A particle in a convex octagon

The vertices are A(0, 0), B(6, 0), C(9, 4), D(8, 5), E(3, 6), F(2, 6), G(1, 5) and H(0, 3). Bound the lowest eigenvalue λ of the continuum −∇² with hard walls.

Bounds are rounded outwards (lower ones down, upper ones up), and mean energies are rounded up. Gaps and errors come from the printed bounds.

Each side has a linear function d that vanishes on it, and a point's distance from it is d/|∇d|.

side | function | length | value at (4, 3) | length/distance
AB | d₁ = y | 6 | 3 | 2
BC | d₂ = 3y + 24 − 4x | 5 | 17 | 25/17
CD | d₃ = 13 − x − y | √2 | 6 | 1/3
DE | d₄ = 33 − x − 5y | √26 | 14 | 13/7
EF | d₅ = 6 − y | 1 | 3 | 1/3
FG | d₆ = x + 4 − y | √2 | 5 | 2/5
GH | d₇ = 2x + 3 − y | √5 | 8 | 5/8
HA | d₈ = x | 3 | 4 | 3/4

The area is S = 41.5, the perimeter P = 25.164, and the last column adds up to Q = 7.7694. As 11d₁ + 2d₄ + d₇ = 69, the inradius is R ≤ 69/(11 + 2√26 + √5) ≤ 2.945. With j = 2.4048255… the first zero of J₀, the classical inequalities for convex regions give:

name | inequality | bound
Hersch | λ ≥ (π/2R)² | 0.2844
Makai | λ ≥ (πP/4S)² | 0.2267
Faber–Krahn | λ ≥ πj²/S | 0.4377
Pólya–Szegő | λ ≤ j²Q/2S | 0.5414
Pólya | λ ≤ (πP/2S)² | 0.9072

Next, |∇ψ|² = (1/10)(∂xψ + 3∂yψ)² + (1/10)(3∂xψ − ∂yψ)². The longest chords in these directions are 2×(1, 3) (between F and A) and (7/3)×(3, −1) (between G and (8, 8/3)). On a chord t×v, the squared derivative along v costs at least π²/t², so λ ≥ π²(1/40 + 9/490) ≥ 0.4280.

Barta's bound is the infimum of −∇²φ/φ for a positive φ. With φ = d₁^0.8 d₂^0.4 d₃^0.4 d₄^0.6 d₅^0.4 d₈ that ratio is

0.16/d₁² + 6/d₂² + 0.48/d₃² + 6.24/d₄² + 0.24/d₅² − 1.92/(d₁d₂) + 0.64/(d₁d₃) + 4.8/(d₁d₄) + 0.64/(d₁d₅) − 0.32/(d₂d₃) + 5.28/(d₂d₄) + 0.96/(d₂d₅) + 3.2/(d₂d₈) − 2.88/(d₃d₄) − 0.32/(d₃d₅) + 0.8/(d₃d₈) − 2.4/(d₄d₅) + 1.2/(d₄d₈).

Exact Bernstein coefficients on 14 triangles show it to be at least 0.318. At (3.5, 3.2), where d = (3.2, 19.6, 6.3, 13.5, 2.8, 4.3, 6.8, 3.5), it is 0.3195. This bound is below Faber–Krahn's.

Crouzeix–Raviart elements prove λ₂ ≥ 1.02, so Temple's bound is mean − variance/(1.02 − mean). The trial states are d₁d₂d₃d₄d₅d₆d₇d₈ times a polynomial. The mean energy and variance below belong to the polynomial that is best for Temple, and Rayleigh's upper bound has its own.

degree | terms | mean | variance | Temple | Rayleigh | gap/Rayleigh | time
0 | 1 | 0.7946 | 0.443 | no bound | 0.7946 | – | 6 ms
1 | 3 | 0.6510 | 0.2121 | 0.0762 | 0.6305 | 88% | 7 ms
2 | 6 | 0.5905 | 0.14104 | 0.2621 | 0.5589 | 53% | 8 ms
4 | 15 | 0.5688 | 0.1252 | 0.2913 | 0.5147 | 43% | 10 ms
6 | 28 | 0.5629 | 0.10736 | 0.3280 | 0.4996 | 34% | 40 ms
8 | 45 | 0.5667 | 0.08932 | 0.3696 | 0.4937 | 25% | 70 ms

Lehmann–Goerisch with 1081 quintic finite-element functions gives 0.4888701 ≤ λ ≤ 0.4888707. Measured from the latter, Temple's error at degree 8 is about 25 times Rayleigh's. At E, with 168.7°, ψ grows as r^1.07, but these polynomials as r².